Magnetization curves of an Ising model on the cation lattice of the Th₃P₄ structure type, with J₁ and J₂

The infinite cation lattice of the Th₃P₄ structure type has sites (1,0,−2), (−2,1,0), (2,3,0), (0,−2,1), (3,0,2), (0,2,3), repeated with periods (4,4,4), (4,−4,4) and (−4,4,4), with metric R² = x² + y² + z². Each site has a spin σ = ±1, and H = Σ J σᵢσⱼ, counting each pair once, with couplings labelled by symmetry class.

class | R² | example | pairs per site
1 | 14 | (−2,1,0) to (0,−2,1) | 4
2 | 20 | (−2,1,0) to (2,3,0) | 2

Bound the least energy per site E₀ at each magnetization M from 0 to 1/4, for (J₁, J₂) = (10, 3).

With spatial averages M = ⟨σ⟩ and C = ⟨σᵢσⱼ⟩, the energy per site is E = 4J₁C₁ + 2J₂C₂. An inequality that holds in every state of a small cluster can be averaged over all the cluster's symmetry images. That makes it a linear constraint on these moments in any configuration, periodic or not. Below, a, b, c, … are the values on a cluster's sites, in order, and brackets give the classes of their pairs. Coexisting domains of two structures attain the chord between their points (M, E). Kanamori's method proves a chord to be E₀ by writing E minus the chord as a sum of nonnegative terms.

For (10, 3), E = 40C₁ + 6C₂. A search of periodic cells suggests these structures, with moments (M, C₁, C₂):
I: σ = −1 only at (1,0,−10), (6,1,−8), (2,3,−8), (0,−2,−7), (0,6,−7), (−5,0,−6), (−3,4,−6), (2,−3,−4), (−2,−1,−4), (4,2,−3), (−1,−4,−2), (−1,4,−2), (1,8,−2), (4,−2,−1), (−2,1,0), (2,3,0), (−5,0,2), (5,4,2), (0,−6,3), (0,2,3), (2,−3,4), (6,−1,4), (1,0,6), (−1,4,6), (4,6,7), (2,−5,8), (−2,1,8), (6,1,8), (0,6,9), (3,0,10), with periods (8,8,0), (8,−8,0), (4,4,20) (60-site cell); (0, −1/3, −1/5); E = −218/15
II: σ = −1 only at (0,2,−5), (4,−2,−1), (−2,1,0), (2,3,0), (−5,0,2), (5,4,2), (0,2,3), (2,−3,4), (6,−1,4), (1,0,6), (−1,4,6), with periods (8,8,0), (8,0,8), (0,8,8) (24-site cell); (1/12, −1/3, −1/6); E = −43/3
III: σ = −1 only at (4,2,−3), (1,0,−2), (−1,4,−2), (4,6,−1), (2,−5,0), (0,6,1), (3,0,2), (5,4,2), (0,2,3), with periods (8,8,0), (8,0,8), (0,8,8) (24-site cell); (1/4, −1/3, 1/6); E = −37/3

On the equilateral triangle a (1,0,−2), b (−2,1,0), c (0,−2,1) [all pairs in class 1], ⟨(a+b+c)²⟩ = 3 + 6C₁ ≥ 1, as the sum is odd, so L₁ = 1 + 3C₁ ≥ 0.
On the 13-site cluster a (4,2,−3), b (1,0,−2), c (−1,4,−2), d (4,−2,−1), e (4,6,−1), f (−2,1,0), g (6,1,0), k (2,3,0), l (0,−2,1), m (0,6,1), o (3,0,2), p (5,4,2), r (0,2,3), add these lines, whose means follow the arrows:
  3(bf + bl + cf + ck + dg + do + fl + go + gp + kp) + 2(bk + ko) + ag + ak + bd + cm + ek + ep + fr + km + kr + lo → 44C₁
  3(bc + dl + fk + gk + op) + ad + ae + bo + lr + mr → 20C₂
  eg + fm − (ce + mp) → 0, in a further class 3, with R² = 30
  cl + dp − (be + mo) → 0, in a further class 4, with R² = 46
Over 2¹³ states the least sum is −20, so L₂ = 5 + 11C₁ + 5C₂ ≥ 0.
On a cluster of 17 sites, optimized weights (not listed), checked on all 2¹⁷ states, give L₃ = 27 − 12M + 60C₁ + 25C₂ ≥ 0.
Chord I–II is not proved: E − ((12/5)M − 15) = (43/5)L₁ + (1/5)L₂ + (1/5)L₃ ≥ 0 falls 7/15 short, at moments (1/36, −1/3, −4/15) for which no structure was found.
On the tetrahedron a (1,0,−2), b (−1,4,−2), c (−2,1,0), d (2,3,0) [ac, ad, bc, bd in class 1; ab, cd in 2], ⟨(a+b+c+d−1)²⟩ = 5 − 8M + 8C₁ + 4C₂ ≥ 1, so L₄ = 1 − 2M + 2C₁ + C₂ ≥ 0.
Chord II–III is exact, as E − (12M − 46/3) = (28/3)L₁ + 6L₄ ≥ 0.

A linear program at fixed M also bounds E₀, starting from the range that the one-site moment leaves each term alone (Fréchet's inequalities). The table gives its bound at the M of I, II and III as larger clusters are admitted, and the worst gap there, relative to the 365/24 by which III beats a random arrangement with the same M, which has E = 23/8.

M | 0 | 1/12 | 1/4 | gap
each term alone (Fréchet) | −46 | −115/3 | −23 | 207%
plus L on ≤ 3 sites | −58/3 | −55/3 | −49/3 | 32%
plus L on ≤ 4 sites | −46/3 | −43/3 | −37/3 | 5.3%
plus L on ≤ 13 sites | −224/15 | −43/3 | −37/3 | 2.6%
plus L on ≤ 17 sites | −224/15 | −43/3 | −37/3 | 2.6%

The searches whose results were kept took 1 s.